Infinite repulsion and resonating singlets on a graph of seven sites and 13 bonds

N electrons, at most one to a site, have the one-particle Hamiltonian T for each spin. Enclose the lowest eigenvalue E₀ for
  (a) T = (−c₁†c₂ − 3c₁†c₃ − c₁†c₄ − c₁†c₅ − c₁†c₆ − c₁†c₇ − c₂†c₃ − c₂†c₄ − c₃†c₄ − c₃†c₅ − c₃†c₆ − c₃†c₇ − c₅†c₆ + h.c.) − 4c₁†c₁ − 4c₃†c₃; N = 6
  (b) T = (−2c₁†c₂ − 5c₁†c₃ − c₁†c₄ − 2c₁†c₅ − 2c₁†c₆ − 2c₁†c₇ − 4c₂†c₃ − 2c₂†c₄ − 2c₃†c₄ − 2c₃†c₅ − 2c₃†c₆ − c₃†c₇ − 4c₅†c₆ + h.c.) − 10c₁†c₁ − 6c₂†c₂ − 10c₃†c₃ − 5c₅†c₅ − 6c₆†c₆; N = 6
  (c) T = (−2c₁†c₂ − 7c₁†c₃ − 2c₁†c₄ − c₁†c₅ − 2c₁†c₆ − 2c₁†c₇ − 4c₂†c₃ − 4c₂†c₄ − 4c₃†c₄ − c₃†c₅ − 2c₃†c₆ − 2c₃†c₇ − 2c₅†c₆ + h.c.) − 11c₁†c₁ − 6c₂†c₂ − 15c₃†c₃ − 5c₄†c₄ − 6c₆†c₆; N = 6
  (d) T = (−c₁†c₂ − 5c₁†c₃ − c₁†c₄ − c₁†c₅ + c₁†c₆ − 2c₁†c₇ − 2c₂†c₃ − c₂†c₄ − 2c₃†c₄ − c₃†c₅ + c₃†c₆ − 4c₃†c₇ + c₅†c₆ + h.c.) − 3c₁†c₁ + c₂†c₂ − 17c₃†c₃ + c₄†c₄ + c₅†c₅ + c₆†c₆ − 6c₇†c₇; N = 6

Bounds are rounded outwards (lower ones down, upper ones up). Percentages come from the rounded numbers as printed.

(a) Let P remove double occupancy, so that the Hamiltonian is H = PTP, summed over spins. For b = Σ vᵢcᵢ, the positive operator bPb†, summed over spins, acts as 2Σ vᵢ²(1 − nᵢ) minus the cross terms of b†b (Brandt and Giesekus). With b = c₁ + c₂ + c₃ + c₄, c₁ + c₃ + c₅ + c₆, c₁ + c₃ + c₇, the vᵢ² add to (3, 1, 3, 1, 1, 1, 1), and
  H = Σ bPb† − 22 + 2n₁ + 2n₂ + 2n₃ + 2n₄ + 2n₅ + 2n₆ + 2n₇.
Filling the six sites with the smallest coefficients gives E₀ ≥ −22 + 12 = −10.

Apply every b† of both spins to the vacuum, and then P. Each Pb† annihilates the result, since Pb†P = Pb† and b†² = 0. Up to a common factor, each b†↑b†↓ places one singlet (i,j) = (c†ᵢ↑c†ⱼ↓ + c†ⱼ↑c†ᵢ↓)/√2 with amplitude vᵢvⱼ. Two coverings of the same sites form loops together, and overlap by (−½)^(N/2 − loops). Each row collects the coverings with the same empty sites:
empty sites | state | squared norm
1 | (2,4)(3,7)(5,6) | 1
2 | (1,4)(3,7)(5,6) + (1,7)(3,4)(5,6) | 1 + 1 − 1 = 1
3 | (1,7)(2,4)(5,6) | 1
4 | (1,2)(3,7)(5,6) + (1,7)(2,3)(5,6) | 1 + 1 − 1 = 1
5 | (1,6)(2,4)(3,7) + (1,7)(2,4)(3,6) | 1 + 1 − 1 = 1
6 | (1,5)(2,4)(3,7) + (1,7)(2,4)(3,5) | 1 + 1 − 1 = 1
7 | (1,3)(2,4)(5,6) | 1
This state is not zero, the squares vanish on it, and it leaves only the costliest sites empty. The bounds meet, so E₀ = −10.

(b) With b = c₁ + 2c₂ + 2c₃ + c₄, c₁ + c₃ + 2c₅ + 2c₆, 2c₁ + c₃ + c₇, the vᵢ² add to (6, 4, 6, 1, 4, 4, 1), and
  H = Σ bPb† − 52 + 2n₁ + 2n₂ + 2n₃ + 2n₄ + 3n₅ + 2n₆ + 2n₇.
Filling the six sites with the smallest coefficients gives E₀ ≥ −52 + 12 = −40.

The projected product has the parts
empty sites | state | squared norm
1 | 8(2,4)(3,7)(5,6) | 64
2 | 4(1,4)(3,7)(5,6) + 16(1,7)(3,4)(5,6) | 16 + 256 − 64 = 208
3 | 16(1,7)(2,4)(5,6) | 256
4 | 8(1,2)(3,7)(5,6) + 32(1,7)(2,3)(5,6) | 64 + 1024 − 256 = 832
5 | 4(1,6)(2,4)(3,7) + 8(1,7)(2,4)(3,6) | 16 + 64 − 32 = 48
6 | 4(1,5)(2,4)(3,7) + 8(1,7)(2,4)(3,5) | 16 + 64 − 32 = 48
7 | 16(1,3)(2,4)(5,6) | 256
The squares vanish on this state. Its energy is the rest of H with every nᵢ = 1, less the empty sites' coefficients averaged by these norms: ⟨H⟩ = −37 − (1664·2 + 48·3)/1712 = −4176/107 ≤ −39.0280.

Hence −40 ≤ E₀ ≤ −39.0280, a gap of 48% of the trial energy's depth below the best single configuration (at −37). Numerically (uncertified) E₀ ≈ −39.0341, so the lower bound has over 99% of the slack.

(c) With b = c₁ + 2c₂ + 2c₃ + 2c₄, c₁ + c₃ + c₅ + 2c₆, 2c₁ + 2c₃ + c₇, the vᵢ² add to (6, 4, 9, 4, 1, 4, 1), and
  H = Σ bPb† − 58 + n₁ + 2n₂ + 3n₃ + 3n₄ + 2n₅ + 2n₆ + 2n₇.
Filling the six sites with the smallest coefficients gives E₀ ≥ −58 + 12 = −46.

The projected product has the parts
empty sites | state | squared norm
1 | 16(2,4)(3,7)(5,6) | 256
2 | 8(1,4)(3,7)(5,6) + 16(1,7)(3,4)(5,6) | 64 + 256 − 128 = 192
3 | 16(1,7)(2,4)(5,6) | 256
4 | 8(1,2)(3,7)(5,6) + 16(1,7)(2,3)(5,6) | 64 + 256 − 128 = 192
5 | 16(1,6)(2,4)(3,7) + 16(1,7)(2,4)(3,6) | 256 + 256 − 256 = 256
6 | 8(1,5)(2,4)(3,7) + 8(1,7)(2,4)(3,5) | 64 + 64 − 64 = 64
7 | 32(1,3)(2,4)(5,6) | 1024
So ⟨H⟩ = −43 − (256 + 1536·2 + 448·3)/2240 = −1578/35 ≤ −45.0857.

Hence −46 ≤ E₀ ≤ −45.0857, a gap of 44% of the trial energy's depth below the best single configuration (at −43). Numerically E₀ ≈ −45.1377, so the lower bound has 94% of the slack.

(d) With b = c₁ + c₂ + 2c₃ + c₄, c₁ + c₃ + c₅ − c₆, c₁ + 2c₃ + 2c₇, the vᵢ² add to (3, 1, 9, 1, 1, 1, 4), and
  H = Σ bPb† − 40 + 3n₁ + 3n₂ + n₃ + 3n₄ + 3n₅ + 3n₆ + 2n₇.
Filling the six sites with the smallest coefficients gives E₀ ≥ −40 + 15 = −25.

The projected product has the parts
empty sites | state | squared norm
1 | −4(2,4)(3,7)(5,6) | 16
2 | −4(1,4)(3,7)(5,6) − 4(1,7)(3,4)(5,6) | 16 + 16 − 16 = 16
3 | −2(1,7)(2,4)(5,6) | 4
4 | −4(1,2)(3,7)(5,6) − 4(1,7)(2,3)(5,6) | 16 + 16 − 16 = 16
5 | −4(1,6)(2,4)(3,7) − 2(1,7)(2,4)(3,6) | 16 + 4 − 8 = 12
6 | 4(1,5)(2,4)(3,7) + 2(1,7)(2,4)(3,5) | 16 + 4 − 8 = 12
7 | −2(1,3)(2,4)(5,6) | 4
So ⟨H⟩ = −22 − (72·3 + 4 + 4·2)/80 = −24.85.

Hence −25 ≤ E₀ ≤ −24.85, a gap of 8.1% of the trial energy's depth below the best single configuration (at −23). Numerically E₀ ≈ −24.8876, so the lower bound has 75% of the slack.